Ground-state bootstrap of two coupled Kerr oscillators with two-photon driving

Bosonic modes a and b have, with no cut-off on the number of quanta,
  H = a†²a² − 3a†a + 2b†²b² − 3b†b − 0.5(b†² + b²) + 2(a†b + b†a).
Bound its lowest eigenvalue E₀ on both sides.

Bounds, including derived ones, are rounded outwards (lower ones down, upper ones up). Widths and growth factors come from the printed numbers.

Means are taken in a ground state, averaged over (a, b) → (−a, −b) and complex conjugation, so they are real. The equations of motion are
  [a, H] = 2a†a² − 3a + 2b
  [b, H] = 4b†b² + 2a − b† − 3b
Stationarity, ⟨[O, H]⟩ = 0, gives
  O = a²: 4⟨a†a³⟩ − 4⟨a²⟩ + 4⟨ab⟩ = 0
  O = a†b: −2⟨a†b†a²⟩ + 4⟨b†²ab⟩ + 2⟨a†a⟩ − ⟨ab⟩ − 2⟨b†b⟩ = 0
  O = ab: 2⟨a†a²b⟩ + 4⟨b†ab²⟩ + 2⟨a²⟩ − 6⟨ab⟩ − ⟨b†a⟩ + 2⟨b²⟩ = 0
  O = b²: 8⟨b†b³⟩ + 4⟨ab⟩ − 2⟨b²⟩ − 2⟨b†b⟩ − 1 = 0
No operator lowers the ground energy, so ⟨O†[H, O]⟩ ≥ 0:
  O = a: −2⟨a†²a²⟩ + 3⟨a†a⟩ − 2⟨b†a⟩ ≥ 0
  O = a†: 2⟨a†²a²⟩ + ⟨a†a⟩ + 2⟨b†a⟩ − 3 ≥ 0
  O = b: −4⟨b†²b²⟩ − 2⟨b†a⟩ + ⟨b²⟩ + 3⟨b†b⟩ ≥ 0
  O = b†: 4⟨b†²b²⟩ + 2⟨b†a⟩ − ⟨b²⟩ + 5⟨b†b⟩ − 3 ≥ 0
  O = a†a: −2⟨b†a⟩ ≥ 0
  O = a†b: 2⟨a†²b†a²b⟩ − 4⟨a†b†²ab²⟩ − 2⟨a†b†a²⟩ + ⟨a†ab²⟩ + 4⟨a†b†ab⟩ + 2⟨b†²ab⟩ − 4⟨b†²b²⟩ − 2⟨b†a⟩ + ⟨b²⟩ ≥ 0

For a short certificate, H equals −14.5 + v†Gv, where the positive pivots of G's Gaussian elimination show that it is a sum of squares:
  v = (b², b†b, b†a, a†b, a†a, 1), G = [0.32, 0, 0, 0, 0, −0.5; 0, 1.68, 0.42, −0.42, −0.3, −2.501; 0, 0.42, 0.278, 0, −0.276, 0.527; 0, −0.42, 0, 0.322, 0.276, 0.777; 0, −0.3, −0.276, 0.276, 1, −2.139; −0.5, −2.501, 0.527, 0.777, −2.139, 14.5], pivots ≈ 0.32, 1.7, 0.17, 0.15, 0.032, 0.097
So E₀ ≥ −14.5.

By themselves, squares O†O with O above degree 2 add nothing, since their leading terms can't cancel. They count in the rows that impose both ⟨O†O⟩ ≥ 0 and ⟨O†[H, O]⟩ ≥ 0. The table has the least and greatest ⟨H⟩ that the constraints allow, for all O up to a degree, from exactly checked semidefinite duals. The width between them is relative to 2.59, the best upper bound's gain over the best coherent state, whose energy is about −10.564.

constraints | free moments | lower | upper | width | seconds
squares only | 25 | −13.43 | none | — | 0.03
both, degree 2 | 35 | −13.34 | −3.72 | 3.7 | 0.06
both, degree 3 | 76 | −13.26 | −12.29 | 0.37 | 0.6
both, degree 4 | 138 | −13.203 | −13.03 | 0.067 | 4
both, degree 5 | 225 | −13.15013421 | −13.1483 | 7.1×10⁻⁴ | 52

A trial state with 30 oscillator states a mode gives E₀ ≤ −13.15013420. With constraints left out at degree 4, each bound's distance from the opposite end of the best interval, [−13.15013421, −13.15013420], grows by the factor in brackets:

restriction | lower | upper
O above degree 2 only annihilates | −13.31 (×3.0) | −5.16 (×67)
O above degree 2 has at most one creation operator | −13.228 (×1.5) | −9.87 (×27)
no O above degree 2 mixes modes | −13.26 (×2.1) | −9.08 (×34)
⟨O†[H, O]⟩ ≥ 0 only to degree 3, stationarity kept | −13.206 (×1.1) | −12.98 (×1.4)
⟨O†O⟩ only to degree 3 | −13.229 (×1.5) | −12.91 (×2.0)

With ⟨H⟩ at most the trial state's energy, the constraints bound other means, beside uncertified values.

mean of | certified at degree 4 | an optimum with squares only
a†a | [2.56, 2.84] | 2.71
b†b | [1.77, 1.92] | 1.87
a†²a² | [4.7, 6.0] | 5.24
a†² + a² | [2.32, 2.76] | 2.67
a†b + b†a | [−4.39, −4.02] | −4.23
a†b† + ab | [−2.86, −2.46] | −2.84
a†b†ab | [4.19, 5.01] | 4.66

The best coherent state, rounded to a = −1.5 and b = 1.3, gives E₀ ≤ −10.535. On the Fock states |1, 3⟩, |2, 2⟩, |3, 1⟩, |3, 3⟩, |4, 2⟩,
  H = [0, 2√6, 0, 0, 0; 2√6, −6, 2√6, 0, 0; 0, 2√6, −6, −0.5√6, 0; 0, 0, −0.5√6, 0, 4√3; 0, 0, 0, 4√3, −2],
and the vector (−0.41, 1, −0.83, −0.14, 0.1) gives E₀ ≤ −12.0. The ratio ⟨a†²a²⟩/⟨a†a⟩² is in [0.58, 0.92], so the number distribution is narrower than Poisson's.